Lower bounds from smaller clusters, for charges (+3, +3, −2, −2, −2) of masses (10, 5, 3, 3, 1) in a plane

Five point charges move in a continuous plane, with H = Σ pᵢ²/2mᵢ + Σᵢ<ⱼ qᵢqⱼ/rᵢⱼ and ħ = 1. Particles 1 to 5 have charges +3, +3, −2, −2, −2 and masses 10, 5, 3, 3, 1. E is the bottom of the spectrum, at zero total momentum, with identical particles symmetric in space. Labels such as 13 name groups of particles. Bound E by splitting H.

Bounds are rounded outwards (lower ones down, upper ones up). Gaps, and percentages of them, come from the printed numbers.

If H is split into pieces, E is at least the sum of their ground energies. An attraction −g/r with kinetic energy νk²/2, where the momentum k is conjugate to the separation, has the ground energy −2g²/ν. An isolated pair has ν = 1/mᵢ + 1/mⱼ:
attracting pairs | g | ν | energy alone
13, 14 | 6 | 13/30 | −166.2
15 | 6 | 1.1 | −65.45
23, 24 | 6 | 8/15 | −135
25 | 6 | 1.2 | −60

Drop the repulsions (12, 34, 35, 45) and divide each particle's kinetic energy equally among its attractions. Rounded down, the pairs get ν₁₃ = ν₁₄ = 0.2; ν₁₅ = 8/15; ν₂₃ = ν₂₄ = 7/30; ν₂₅ = 17/30, so E ≥ −2[2 × 36/0.2 + 36/(8/15) + 2 × 36/(7/30) + 36/(17/30)] ≥ −1599.3. Better, particle 1 gives 0.5 to 13 and 0.5 to 14; 2 gives 0.5 to 23 and 0.5 to 24; 3 gives 0.57 to 13 and 0.43 to 23; 4 gives 0.57 to 14 and 0.43 to 24; 5 gives 0.5 to 15 and 0.5 to 25. Then ν₁₃ = ν₁₄ = 0.24; ν₁₅ = ν₂₅ = 0.5; ν₂₃ = ν₂₄ = 0.2433, and E ≥ −2[2 × 36/0.24 + 2 × 36/0.5 + 2 × 36/0.2433] ≥ −1479.9.

At zero total momentum p₁ can be eliminated, and any combination Σcₙpₙ with cⱼ − cᵢ = 1 (and c₁ = 0) is conjugate to the separation of i and j. A semidefinite program picks
k₁₃ = 0.395p₂ + p₃ + 0.227p₄ + 0.247p₅, ν₁₃ = 0.318
k₁₄ = 0.395p₂ + 0.227p₃ + p₄ + 0.247p₅, ν₁₄ = 0.318
k₁₅ = 0.116p₂ + 0.069p₃ + 0.069p₄ + p₅, ν₁₅ = 0.605
k₂₃ = −0.502p₂ + 0.498p₃ − 0.139p₄ − 0.14p₅, ν₂₃ = 0.351
k₂₄ = −0.502p₂ − 0.139p₃ + 0.498p₄ − 0.14p₅, ν₂₄ = 0.351
k₂₅ = −0.156p₂ − 0.039p₃ − 0.039p₄ + 0.844p₅, ν₂₅ = 0.619
To three decimals, Σνk² is 0.299p₂² + 0.432p₃² + 0.432p₄² + 1.098p₅² + 0.199p₂·p₃ + 0.199p₂·p₄ + 0.2p₂·p₅ + 0.199p₃·p₄ + 0.2p₃·p₅ + 0.2p₄·p₅, and twice the kinetic energy is 0.3p₂² + 0.433p₃² + 0.433p₄² + 1.1p₅² + 0.2p₂·p₃ + 0.2p₂·p₄ + 0.2p₂·p₅ + 0.2p₃·p₄ + 0.2p₃·p₅ + 0.2p₄·p₅. Unrounded, the latter minus the former is positive semidefinite. So E ≥ −2[2 × 36/0.318 + 36/0.605 + 2 × 36/0.351 + 36/0.619] ≥ −1098.5.

A triple can also keep part of a repulsion. Each takes a positive part of the kinetic form, which fixes its three ν (rounded here, with their shares of the isolated values; the rest of each is spent in triples that lack that pair). Its energy is at least inf (hφ)/φ for its Hamiltonian h and any φ > 0 (Barta). Here log φ is a polynomial of 255 terms in compactified distances, and Bernstein expansions verify the infimum. With optimized shares:
134: potential −1.8/r₁₃ − 1.8/r₁₄ + 2.36/r₃₄, with ν₁₃ = 0.1105 (26%), ν₁₄ = 0.1105 (26%), ν₃₄ = 0.0369 (5.5%). Its pair 13 alone would have −58.64, and the triple is above −59.54.
135 (and likewise 145): potential −1.2/r₁₃ − 2.34/r₁₅ + 2/r₃₅, with ν₁₃ = 0.07662 (18%), ν₁₅ = 0.26071 (24%), ν₃₅ = 0.14997 (11%). Its pair 15 alone would have −42.01, and the triple is above −42.68.
234: potential −1.14/r₂₃ − 1.14/r₂₄ + 1.64/r₃₄, with ν₂₃ = 0.08517 (16%), ν₂₄ = 0.08517 (16%), ν₃₄ = 0.00456 (0.68%). Its pair 23 alone would have −30.52, and the triple is above −30.77.
235 (and likewise 245): potential −1.2/r₂₃ − 2.28/r₂₅ + 2/r₃₅, with ν₂₃ = 0.08661 (16%), ν₂₅ = 0.27465 (23%), ν₃₅ = 0.11006 (8.3%). Its pair 25 alone would have −37.85, and the triple is above −38.49.
123 (and likewise 124): potential −3/r₁₃ − 3.66/r₂₃ + 4.23/r₁₂, with ν₁₃ = 0.2189 (51%), ν₂₃ = 0.2927 (55%), ν₁₂ = 0.0231 (7.7%). Its pair 23 alone would have −91.53, and the triple is above −94.92.
125: potential −1.32/r₁₅ − 1.44/r₂₅ + 0.54/r₁₂, with ν₁₅ = 0.2961 (27%), ν₂₅ = 0.3126 (26%), ν₁₂ = 0.0024 (0.80%). Its pair 25 alone would have −13.27, and the triple is above −28.31, by a smaller φ of 71 terms.
So E ≥ −59.54 − 2 × 42.68 − 30.77 − 2 × 38.49 − 2 × 94.92 − 28.31 ≥ −470.8.

From above, 300 correlated Gaussians give E ≤ −355.0, in ball arithmetic. Relative to that energy:
pieces | E ≥ | gap | seconds
pairs, equal shares | −1599.3 | 351% | –
pairs, tuned shares | −1479.9 | 317% | –
pairs, mixed momenta | −1098.5 | 209% | 0.04
triples | −470.8 | 33% | 340
Thus −470.8 ≤ E ≤ −355.0, from the row for triples. Triples close 84% of the gap that pairs leave.

The rest is uncertified. The triples' own trial energies add up to −463.3, so up to about 6.5% of their gap comes from bounding them, and the rest from the splitting. With the repulsions dropped, the best triples would give about −1040. In the Gaussian state the repulsion is 166 (12), 89.2 (34) and 104 (35, 45), or 48% of the pairs' gap of 743.5. Each triple's mean in that state exceeds its bound. The last column is the loss, relative to |E|, of the best splitting without that triple and its copies.
triple | mean | excess, over all copies | loss without it
134 | −42.89 | 16.65 | 5.8%
135 (×2) | −30.81 | 23.74 | 7.6%
234 | −14.28 | 16.49 | 2.9%
235 (×2) | −24.83 | 27.32 | 8.9%
123 (×2) | −82.95 | 23.94 | 61%
125 | −20.69 | 7.62 | 0.70%

The relaxations' optimal ⟨1/r⟩, beside the Gaussian state's:
pairs | coupling | pairs' optimum | triples' optimum | Gaussians
12 | +9 | dropped | 15 | 18.4
13, 14 | −6 | 75.5 | 41 | 40.7
15 | −6 | 39.7 | 23 | 15.6
23, 24 | −6 | 68.4 | 36 | 32.7
25 | −6 | 38.8 | 22 | 15.9
34 | +4 | dropped | 13 | 22.3
35, 45 | +4 | dropped | 8.8 | 13.0